A moment hierarchy for spins 1 on a polyhedron of 12 triangles and 10 quadrilaterals

All 18 sites have spin s = 1. H = Σ J Sᵢ·Sⱼ over 38 bonds:
J = 1 on the path 1–2–…–18, 1–7, 1–9, 2–4, 2–6, 3–5, 3–6, 4–9, 4–10, 5–11, 6–12, 7–12, 7–18, 8–16, 9–15, 10–13, 10–15, 12–18, 14–17, 14–18, 15–17, 16–18
It has 3.9×10⁸ states and 8 site symmetries. Enclose its ground-state energy E₀.

Bounds are rounded outwards (lower ones down, upper ones up). Gaps and percentages come from the printed bounds.

Luttinger–Tisza. As a matrix, J + diag(μ) ⪰ 0 for μ = 2.97 on {1,8,11,13}, 3.03 on {2,5,14,16}, 0.8 on {3,17}, 4.04 on {4,6,15,18} and 2.99 on {7,9,10,12}. Then H + ½Σ μSᵢ² is a sum of squares, and E₀ ≥ −½Σ μ s(s+1) = −½(4×2.97×2 + 4×3.03×2 + 2×0.8×2 + 4×4.04×2 + 4×2.99×2) ≥ −53.720. With s² instead, unentangled states have ⟨H⟩ ≥ −26.860.

Or split H into solvable pieces and their symmetry images, and add up the minima. S(A) sums the spins on the sites A:
  0.5 S₄·S(2,5,9,10) ≥ −0.5×1×(4 + 1) = −2.5; likewise S₆·S(2,5,7,12), S₁₅·S(9,10,14,16) and S₁₈·S(7,12,14,16)
  S₁·S(2,7,9) ≥ −1×(3 + 1) = −4; likewise S₈·S(7,9,16), S₁₁·S(5,10,12) and S₁₃·S(10,12,14)
  0.25 S(2,3,4)² ≥ 0 [8 images]
  0.25 S(4,9,10)² ≥ 0; likewise S(6,7,12)², S(7,12,18)² and S(9,10,15)²
Pairs in several pieces get their full J: 2×0.5 = 1 on 2–3, 2–4, 3–4, 4–9, 7–12 (and pairs equivalent by symmetry). Subtract the squares' s(s+1) terms, 9×2 = 18. So E₀ ≥ −4×2.5 − 4×4 − 18 = −44. Luttinger–Tisza's optimum would make S₁·S(2,7,9) ≈ −5.9, below its minimum.

Singlets on 1–7, 2–4, 3–6, 5–11, 8–16, 9–15, 10–13, 12–18, 14–17 give E₀ ≤ −9×2 = −18.

Matrix-product states of spin 0 keeping 10, 30, 100 and 300 multiplets (11 s) certify E₀ ≤ −33.664, −34.015, −34.070 and −34.073. From below, minimize ⟨H⟩ over moments that obey ⟨O†O⟩ ≥ 0 for O in a growing span of operators, and two commutator conditions that any ground state meets. Quadratics are Sᵢ·Sⱼ, Sᵢ×Sⱼ and the symmetric traceless tensors SᵢᵃSⱼᵇ (also with i = j). Gaps are relative to the best trial energy, −34.073:
  the identity and the 18 spins, which is Luttinger–Tisza with the best μ (34 moments, <0.1 s): E₀ ≥ −53.597, gap 57%
  + quadratics on the 38 bonds (426 moments, 0.3 s): E₀ ≥ −35.101, gap 3.0%
  + quadratics on 100 pairs within distance 2 (1432 moments, 3 s): E₀ ≥ −34.673, gap 1.8%
  + quadratics on all 153 pairs (1782 moments, 6 s): E₀ ≥ −34.566, gap 1.4%
  + ⟨[H, Sᵢ·Sⱼ×Sₖ]⟩ = 0 (1782 moments, 5 s): E₀ ≥ −34.552, gap 1.4%
  + ⟨[O†, [H, O]]⟩ ≥ 0 (1782 moments, 18 s): E₀ ≥ −34.486, gap 1.2%
So −1.9159 ≤ E₀/18 ≤ −1.8929. Entanglement gains at least −26.86 + 34.073 = 7.213, and the enclosure's width, 0.413, is 5.7% of that.

The quadratics gain 19.031 in reaching −34.566. That bound falls to −36.136 (8% of the gain lost) without Sᵢ·Sⱼ, falls to −41.965 (39% of the gain lost) without Sᵢ×Sⱼ and falls to −34.569 (under 1% of the gain lost) without the tensors.

Uncertified mean ⟨Sᵢ·Sⱼ⟩ in the last relaxation (trial state in brackets), for 48 of the 153 pairs:
  distance 1: −1.234 (−1.200) on 4 pairs like 1–2, −1.281 (−1.278) on 8 pairs like 1–7, −0.498 (−0.492) on 4 pairs like 2–3, −1.037 (−1.024) on 8 pairs like 2–4, −0.433 (−0.441) on 4 pairs like 3–4, −1.059 (−1.064) on 8 pairs like 4–9, 0.600 (0.691) on 2 pairs like 7–12
  distance 2: 0.039 (−0.023) on 4 pairs like 1–3
  distance 3: −0.740 (−0.765) on 4 pairs like 1–5
  distance 4: 0.586 (0.638) on 2 pairs like 2–14
The pieces' gap of 29% arises as the trial state's unrounded correlations give 0.5 S₄·S(2,5,9,10) ≈ −2.09 against −2.5, S₁·S(2,7,9) ≈ −3.76 against −4, 0.25 S(2,3,4)² ≈ 0.52 against 0 and 0.25 S(4,9,10)² ≈ 0.78 against 0.

With ⟨H⟩ at most the trial energy, quadratics and commutators certify that in any ground state ⟨Sᵢ·Sⱼ⟩, averaged over the 2 pairs like 7–12, is in [0.003, 0.863], out of [−2, 1]. Likewise S(S+1) ≤ 4.6, so the total spin is at most 1.